Slicing a valley into transverse oscillators

(a) A particle in two dimensions has H = −∇² + V with V = x⁴ + x² + (x² + 1)²y² (ħ²/2m = 1). E₀ is its lowest energy. Bound E₀ from below by solving for y at fixed x, and from above by a trial state.
(b) As in (a), with V = x⁴ + 3x² + (x² + 1)²y².
(c) As in (a), with V = x⁴ + 4x² + (x² + 1)²y².

Bounds are rounded outwards (lower ones down, upper ones up). Gaps and percentages come from the rounded numbers as printed.

(a) At fixed x the y oscillator has energy at least x² + 1. So E₀ is at least the lowest level of a particle on the line, for which now V = x⁴ + 2x² + 1. Its ground state is even, so work on x > 0. For real W(x), integrating ‖ψ′ + Wψ‖² by parts gives H = A†A + U, with A = d/dx + W and U = V + W′ − W² (W(0) = 0 leaves no boundary term). As A†A ≥ 0, E₀ ≥ inf U, and a number lies under U if the difference can be written with no negative term.

With W = ax, U = x⁴ + (2 − a²)x² + a + 1, and inf U is largest near a = 1.62. For W = 5x/3,
  W′ = 5/3 and W² = 25x²/9
  U = x⁴ − 7x²/9 + 8/3
  U − 5/2 = x⁴ − 7x²/9 + 1/6 = (x² − 7/18)² + 5/324 ≥ 0
so E₀ ≥ 5/2 = 2.5.

With W = bx² + ax, U = (1 − b²)x⁴ − 2abx³ + (2 − a²)x² + 2bx + a + 1, and inf U is largest near a = 1.61 and b = 0.213. For W = x²/5 + 8x/5,
  W′ = 2x/5 + 8/5 and W² = x⁴/25 + 16x³/25 + 64x²/25
  U = 24x⁴/25 − 16x³/25 − 14x²/25 + 2x/5 + 13/5
  U − 13/5 = 24x⁴/25 − 16x³/25 − 14x²/25 + 2x/5 = x(x − 2/3)²(24x/25 + 71/150) + (1/6)x(x − 16/15)² ≥ 0
so E₀ ≥ 13/5 = 2.6.

Upper bound, in the plane. Under ψ², let x and y be independent Gaussians with variances α and β, and means 0. The Gaussian has ⟨H⟩ = 1/(4α) + 1/(4β) + 3α² + α + β(3α² + 2α + 1), and α = 1/4 and β = 3/8 give E₀ ≤ 1 + 2/3 + 7/16 + 81/128 = 1051/384 < 2.737.

So 2.600 ≤ E₀ ≤ 2.737, a gap of 5.1% of the zero-point energy. Numerically (uncertified) E₀ ≈ 2.7029. On the same scale the lower bounds 2.500 and 2.600 miss it by 7.5% and 3.8%, and the upper by 1.3%. The problem on the line has its level near 2.6778, so slicing causes 24% of the best lower bound's miss.

(b) At fixed x the y oscillator has energy at least x² + 1. So E₀ is at least the lowest level of a particle on the line, for which now V = x⁴ + 4x² + 1.

With W = ax, U = x⁴ + (4 − a²)x² + a + 1, and inf U is largest near a = 2.12. For W = 13x/6,
  W′ = 13/6 and W² = 169x²/36
  U = x⁴ − 25x²/36 + 19/6
  U − 877/288 = x⁴ − 25x²/36 + 35/288 = (x² − 25/72)² + 5/5184 ≥ 0
so E₀ ≥ 877/288 > 3.045.

With W = bx² + ax, U = (1 − b²)x⁴ − 2abx³ + (4 − a²)x² + 2bx + a + 1, and inf U is largest near a = 2.11 and b = 0.152. For W = 7x²/50 + 53x/25,
  W′ = 7x/25 + 53/25 and W² = 49x⁴/2500 + 371x³/625 + 2809x²/625
  U = 2451x⁴/2500 − 371x³/625 − 309x²/625 + 7x/25 + 78/25
  U − 31/10 = x(x − 2/3)²(2451x/2500 + 446/625) + (8/375)(x − 7/8)² + x/5625 + 11/3000 ≥ 0
so E₀ ≥ 31/10 = 3.1.

Upper bound, in the plane. The Gaussian has ⟨H⟩ = 1/(4α) + 1/(4β) + 3α² + 3α + β(3α² + 2α + 1), and α = 1/5 and β = 2/5 give E₀ ≤ 5/4 + 5/8 + 18/25 + 76/125 = 3203/1000 = 3.203.

So 3.100 ≤ E₀ ≤ 3.203, a gap of 3.2% of the zero-point energy. Numerically (uncertified) E₀ ≈ 3.1790. On the same scale the lower bounds 3.045 and 3.100 miss it by 4.2% and 2.5%, and the upper by 0.75%. The problem on the line has its level near 3.1588, so slicing causes 26% of the best lower bound's miss.

(c) At fixed x the y oscillator has energy at least x² + 1. So E₀ is at least the lowest level of a particle on the line, for which now V = x⁴ + 5x² + 1.

With W = ax, U = x⁴ + (5 − a²)x² + a + 1, and inf U is largest near a = 2.33. For W = 7x/3,
  W′ = 7/3 and W² = 49x²/9
  U = x⁴ − 4x²/9 + 10/3
  U − 266/81 = x⁴ − 4x²/9 + 4/81 = (x² − 2/9)² ≥ 0
so E₀ ≥ 266/81 > 3.283.

With W = bx² + ax, U = (1 − b²)x⁴ − 2abx³ + (5 − a²)x² + 2bx + a + 1, and inf U is largest near a = 2.33 and b = 0.133. For W = x²/8 + 7x/3,
  W′ = x/4 + 7/3 and W² = x⁴/64 + 7x³/12 + 49x²/9
  U = 63x⁴/64 − 7x³/12 − 4x²/9 + x/4 + 10/3
  U − 2149/648 = 63x⁴/64 − 7x³/12 − 4x²/9 + x/4 + 11/648 = (x − 2/3)²(63x²/64 + 35x/48 + 1/48) + (5/72)(x − 1/3)² ≥ 0
so E₀ ≥ 2149/648 > 3.316.

Upper bound, in the plane. The Gaussian has ⟨H⟩ = 1/(4α) + 1/(4β) + 3α² + 4α + β(3α² + 2α + 1), and α = 1/5 and β = 2/5 give E₀ ≤ 5/4 + 5/8 + 23/25 + 76/125 = 3403/1000 = 3.403.

So 3.316 ≤ E₀ ≤ 3.403, a gap of 2.6% of the zero-point energy. Numerically (uncertified) E₀ ≈ 3.3866. On the same scale the lower bounds 3.283 and 3.316 miss it by 3.1% and 2.1%, and the upper by 0.48%. The problem on the line has its level near 3.3682, so slicing causes 26% of the best lower bound's miss.